Rydberg blockade on a triangulated polyhedron with 14 vertices, at detuning Δ = 3

Among 14 atoms, the blockaded pairs are the path 1–2–…–14, 1–3, 1–4, 1–5, 2–5, 2–6, 2–7, 3–7, 3–8, 4–8, 4–9, 5–9, 6–9, 6–10, 6–14, 7–12, 7–14, 8–11, 8–12, 9–11, 10–13, 10–14, 11–13, 12–14. No such pair may be doubly excited. In units of half the Rabi frequency, H = −Σ σˣᵢ − Δk on the allowed configurations, where k counts excited atoms and Δ = 3. Bound the lowest energy E₀.

Bounds, including those on Hψ/ψ, ⟨k⟩ and the cliques' levels, are rounded outwards (lower ones down, upper ones up) unless marked ≈. Widths come from the printed bounds.

Keeping the blockade only inside the cliques {1,2,3}, {4,5,9}, {6,7,14}, {8,12}, {10,11,13} enlarges the space, which can only lower the energy. Each clique is then a superatom whose drive grows as √size, with lowest level −(3 + √(9 + 4×3))/2 > −3.792 and −(3 + √(9 + 4×2))/2 > −3.562, so E₀ ≥ −4×3.792 − 3.562 = −18.73.

Off-diagonal elements are ≤ 0, so E₀ ≥ min Hψ/ψ for any ψ > 0 (Barta). The N(k) configurations with k excitations leave at most F(k) atoms free to be excited. Take ψ = 1.11ᵏ. Then Hψ/ψ (last column) is lowest for an excited set that leaves the most free:
k | N | such a set | its free atoms | F | −k/1.11 − 3k − 1.11F ≥
0 | 1 | {} | {1…14} | 14 | −15.54
1 | 14 | {1} | {6…14} | 9 | −13.9
2 | 55 | {2,4} | {10…14} | 5 | −13.36
3 | 60 | {1,6,8} | {13} | 1 | −12.82
4 | 6 | {1,6,8,13} | {} | 0 | −15.61
So this ψ gives E₀ ≥ −15.61. From above, ψ = 5.9ᵏ weights the rows by N×34.81ᵏ, mostly k = 3 (22.2%) and k = 4 (77.2%). The unrounded weights give ⟨k⟩ ≥ 3.766, so E₀ ≤ −(3 + 2/5.9)⟨k⟩ ≤ −12.57.

Now let ψ be any function of k. Barta gives E₀ ≥ −13.78 if every ratio r(k) = ψ(k+1)/ψ(k) has F(k)r(k) ≤ 13.78 − 3k − k/r(k−1). Rounding each down:
  r(0) = 13.78/14 → 0.984
  r(1) = (13.78 − 3 − 1/0.984)/9 → 1.084
  r(2) = (13.78 − 6 − 2/1.084)/5 → 1.186
  r(3) = (13.78 − 9 − 3/1.186)/1 → 2.25
and finally 13.78 − 12 − 4/2.25 ≈ 0.0022 ≥ 0. This is a tridiagonal eigenproblem with squared off-diagonals (k+1)F(k) = 14, 18, 15, 4. Rayleigh's upper bound replaces F(k) by its mean (k+1)N(k+1)/N(k), giving 14, 2²×55/14 ≈ 15.7, 3²×60/55 ≈ 9.82, 4²×6/60 ≈ 1.60.

Barta's and Rayleigh's bounds, each optimized separately, with parameters counted after symmetry and widths relative to the 1.3391 that driving provably gains below −12:
  ψ(k), from the two tridiagonal eigenvalues (4 parameters): [−13.7779, −12.8430], 70%
  a factor per excited atom (3 parameters): [−15.5559, −13.2809], 170%
  × a function of k (6 parameters): [−13.7779, −13.3023], 36%
  × a factor per free atom (9 parameters): [−13.5079, −13.3354], 13%
  × second-neighbour pair factors (13 parameters): [−13.4016, −13.3360], 4.9%
  eigenvector (all 136 configurations): [−13.3392, −13.3391]

With 13 parameters, the ψ found by minimizing ⟨H⟩ has min Hψ/ψ ≈ −19.00, while Barta's best ψ has ⟨H⟩ ≈ −13.15.

Eigenvectors also give E₀ ≥ −12.4657 at Δ = 2.75 and −14.2339 at 3.25. By concavity in Δ, the ground state's ⟨k⟩ lies between 4(13.3391 − 12.4657) = 3.4936 and 4(14.2339 − 13.3391) = 3.5792. So a measurement finds one of the 6 maximum independent sets with probability ≥ ⟨k⟩ − 3 ≥ 0.4936 (numerically 0.63).